Weighted clusters for the spin-1/2 Heisenberg model on the martini lattice with centred nonagons, J = (1, 1, 1, 1)

Spins 1/2 sit on the infinite martini lattice with centred nonagons. Its 2D cell has five sites (A, B, C1 to C3), and C1(−1,1) is C1 shifted by (−1,1) cells. Each cell's 15 bonds form four symmetry classes:
class 1, J₁ = 1: C1–C2, C1–C3, C2–C3 (making triangles)
class 2, J₂ = 1: B–C1(−1,1), B–C2(−1,0), B–C3 (making three-arm stars)
class 3, J₃ = 1: A–C1, A–C1(−1,0), A–C2(−1,0), A–C2(0,−1), A–C3, A–C3(0,−1) (spokes, making a connected net)
class 4, J₄ = 1: A–B, A–B(0,−1), A–B(1,−1) (spokes, making a connected net)
H = Σ J Sᵢ·Sⱼ counts each bond once, with ħ = 1. Bound the ground-state energy per site, e.

Bounds are rounded outwards (lower ones down, upper ones up). Unless stated otherwise, gaps and percentages come from the printed numbers.

Let c₁, c₂, c₃, c₄ be the means of ⟨S·S⟩ over each class. Then e = 0.6 c₁ + 0.6 c₂ + 1.2 c₃ + 0.6 c₄. Adding angular momenta shows c₂ + c₃ + c₄ ≥ −3/4 on a triangle (A, B, C3), c₁ + 2c₃ ≥ −3/4 on a triangle (A, C1, C3) and 3c₁ ≥ −3/4 on a triangle (C1, C2, C3). Multiplying by 0.6, 0.3 and 0.1 and summing gives e ≥ −0.7500.

Any state bounds e from above. These repeat a unit along the given cell vectors, perhaps with commuting or disjoint gates on top, so that interval arithmetic can evaluate them on the infinite lattice.
optimized unit | repeated by | e ≤
20 unentangled spins | (2,0) (0,2) | −0.3352
20 spins with 60 commuting gates exp(−iθSᶻSᶻ), one a bond, in local axes | (2,0) (0,2) | −0.4536
one 15-site cluster | (1,1) (1,−2) | −0.4766
one 15-site cluster joined by three 4-site gates | (1,1) (1,−2) | −0.4924

For Anderson's cluster bound, spread one cell's total couplings, 3 for c₁, 3 for c₂, 6 for c₃ and 3 for c₄, over the matching terms in a cluster, to make an operator W. Averaged over its symmetry copies, ⟨W⟩ = 5e in the ground state, so e ≥ λ/5 for its lowest eigenvalue λ. The weights can be tuned, and other terms added with weights that cancel over equivalent places, since neither changes that average. These are five of 46 clusters tried with tuned weights, each the best trade-off of bound and simplicity in its size range, except V, picked as a weaker contrast:
I, C1 with its five neighbours: C1, B(1,−1), A, A(1,0), C2, C3
II, B with five of its six neighbours and two further sites: B, C1(−1,1), A(0,1), A(−1,1), C3, C2(−1,0), C2(−1,1), C3(−1,1)
III, B with its six neighbours and four further sites: B, C1(−1,1), A, C3, C2(−1,0), A(0,1), A(−1,1), C1, C1(−1,0), C2, C3(−1,0)
IV, a triangle with its ten neighbours: A, C1, C3, C2, B(0,−1), B, B(1,−1), A(1,0), A(0,1), C2(−1,0), C2(0,−1), C1(−1,0), C3(0,−1)
V, A with its nine neighbours and three further sites: A, B, B(0,−1), B(1,−1), C1, C3, C1(−1,0), C2(−1,0), C2(0,−1), C3(0,−1), C2, C1(0,−1), C3(−1,0)

The table has certified lower bounds on e, with the number of free weights in brackets. The gap is from a row's best bound to the best trial state's energy, relative to that energy's magnitude, 0.4924.
cluster | sites | bonds by class | equal weights | tuned weights | added pair terms | added four-site terms | gap | seconds
I | 6 | 3+1+4+2 | −0.9355 | −0.6749 (2) | none free | −0.6733 (3) | 37% | <0.1
II | 8 | 3+3+6+2 | −0.7133 | −0.6457 (4) | −0.6442 (5) | −0.6405 (12) | 30% | 0.2
III | 11 | 6+3+10+3 | −0.6751 | −0.6082 (8) | −0.6051 (16) | not run | 23% | 0.3
IV | 13 | 5+6+10+5 | −0.7003 | −0.5920 (10) | −0.5875 (22) | not run | 19% | 2
V | 13 | 9+6+6+3 | −0.6515 | −0.6007 (1) | −0.5964 (2) | −0.5956 (3) | 21% | 2
On IV, tuned weights close 52% of the gap from −0.7003 and added pair terms 2.2%.

Number the sites of IV from 1 to 13. Each row's terms share its weight evenly.
for | terms | equal weight | mean in a ground state of that W | tuned weight
c₁ | 2–3 | 0.6 | −0.579 | 1.21
c₁ | 2–4, 3–4 | 1.2 | −0.053 | 1.45
c₁ | 10–12, 11–13 | 1.2 | −0.576 | 0.34
c₂ | 2–7, 3–6 | 1 | −0.116 | 1.92
c₂ | 5–12, 5–13 | 1 | −0.284 | 0.4
c₂ | 6–10, 7–11 | 1 | −0.194 | 0.68
c₃ | 1–2, 1–3 | 1.2 | −0.031 | 2.27
c₃ | 1–10, 1–11 | 1.2 | −0.033 | 1.22
c₃ | 1–12, 1–13 | 1.2 | −0.083 | 1.14
c₃ | 2–8, 3–9 | 1.2 | −0.145 | 1.07
c₃ | 4–8, 4–9 | 1.2 | −0.427 | 0.3
c₄ | 1–5 | 0.6 | −0.195 | 0.63
c₄ | 1–6, 1–7 | 1.2 | −0.317 | 1.81
c₄ | 6–9, 7–8 | 1.2 | −0.371 | 0.56
Equal weights let c₃ be −0.427 on 4–8 but −0.031 on the equivalent 1–2. Tuning gives these two terms the weights 0.15 and 1.1, and both means become −0.165 in a mixture of the tuned W's lowest states. For total Sᶻ = 1/2, 3/2, 5/2, 7/2, 9/2, W's lowest levels are −2.9602, −2.9131, −2.8378, −2.6298, −2.1012, and no other sector goes below the least of them. With these rounded weights, interval Cholesky factorization proves W ≥ −2.9603, so e ≥ −0.5921. The table's −0.5920 comes from a separate certificate, with the weights tuned to seven decimals.

That optimum still tells apart operators that the lattice makes equivalent. Added terms equalize the sets (a) and (b) in turn, each the best of up to four tried, using two of the twelve further free weights.
set | added terms | mean just before its turn | weight
(a) | S·S on 1–4 | 0.135 | 0.3
(a) | S·S on 2–9, 3–8 | 0.080 | −0.3
(b) | S·S on 1–8, 1–9 | 0.069 | 0.15
(b) | S·S on 8–9 | −0.243 | −0.15
The 14 earlier weights are now 1.21, 1.42, 0.37, 1.86, 0.46, 0.68, 2.38, 1.25, 1.25, 0.98, 0.14, 0.7, 1.78, 0.52. With this rounding, W ≥ −2.9436, so e ≥ −0.5888, a gain of 0.0033. With unrounded weights, the two steps bring 29% and 71% of the gain. The table's −0.5875 comes from a separate certificate, with all 22 free weights tuned to seven decimals.

The best lower bound is the table's entry for IV with added pair terms, whose certificate isn't printed. So −0.5875 ≤ e ≤ −0.4924, which is 0.1572 to 0.2523 below the unentangled state's −0.3352. Diagonalizing 20 sites with periods (2,0) (0,2) gives an uncertified −0.5388.
uncertified mean | optimum of cluster IV | best trial state | difference × coefficient in e
c₁ | −0.2016 | −0.2207 | −0.0115
c₂ | −0.3890 | −0.1944 | 0.1168
c₃ | −0.1610 | −0.1414 | 0.0235
c₄ | −0.0665 | −0.1230 | −0.0339
The last column adds up to 0.0949, which differs from cluster IV's gap of 0.0951 owing to rounding.

Retuning cluster IV, without added terms, at other values of J₃ gives these bounds, beside its uncertified means:
J₃ | e ≥ | c₁ | c₂ | c₃ | c₄
0.25 | −0.5027 | −0.24 | −0.31 | 0.05 | −0.31
0.5 | −0.5132 | −0.23 | −0.33 | −0.08 | −0.21
0.75 | −0.5468 | −0.22 | −0.36 | −0.13 | −0.13
1.25 | −0.6447 | −0.19 | −0.40 | −0.18 | −0.03
1.5 | −0.7026 | −0.17 | −0.40 | −0.20 | 0.002
2 | −0.8415 | −0.02 | −0.46 | −0.25 | 0.10
Used as a trial state at another J₃, the original ground state has energy e + (1.2 c₃)(J₃ − 1), which can't be below that row's bound. Since e ≤ −0.4924, J₃ = 2 gives c₃ ≥ (−0.8415 + 0.4924)/1.2 ≥ −0.291 and J₃ = 0.25 gives c₃ ≤ (−0.5027 + 0.4924)/(−0.9) ≤ 0.012.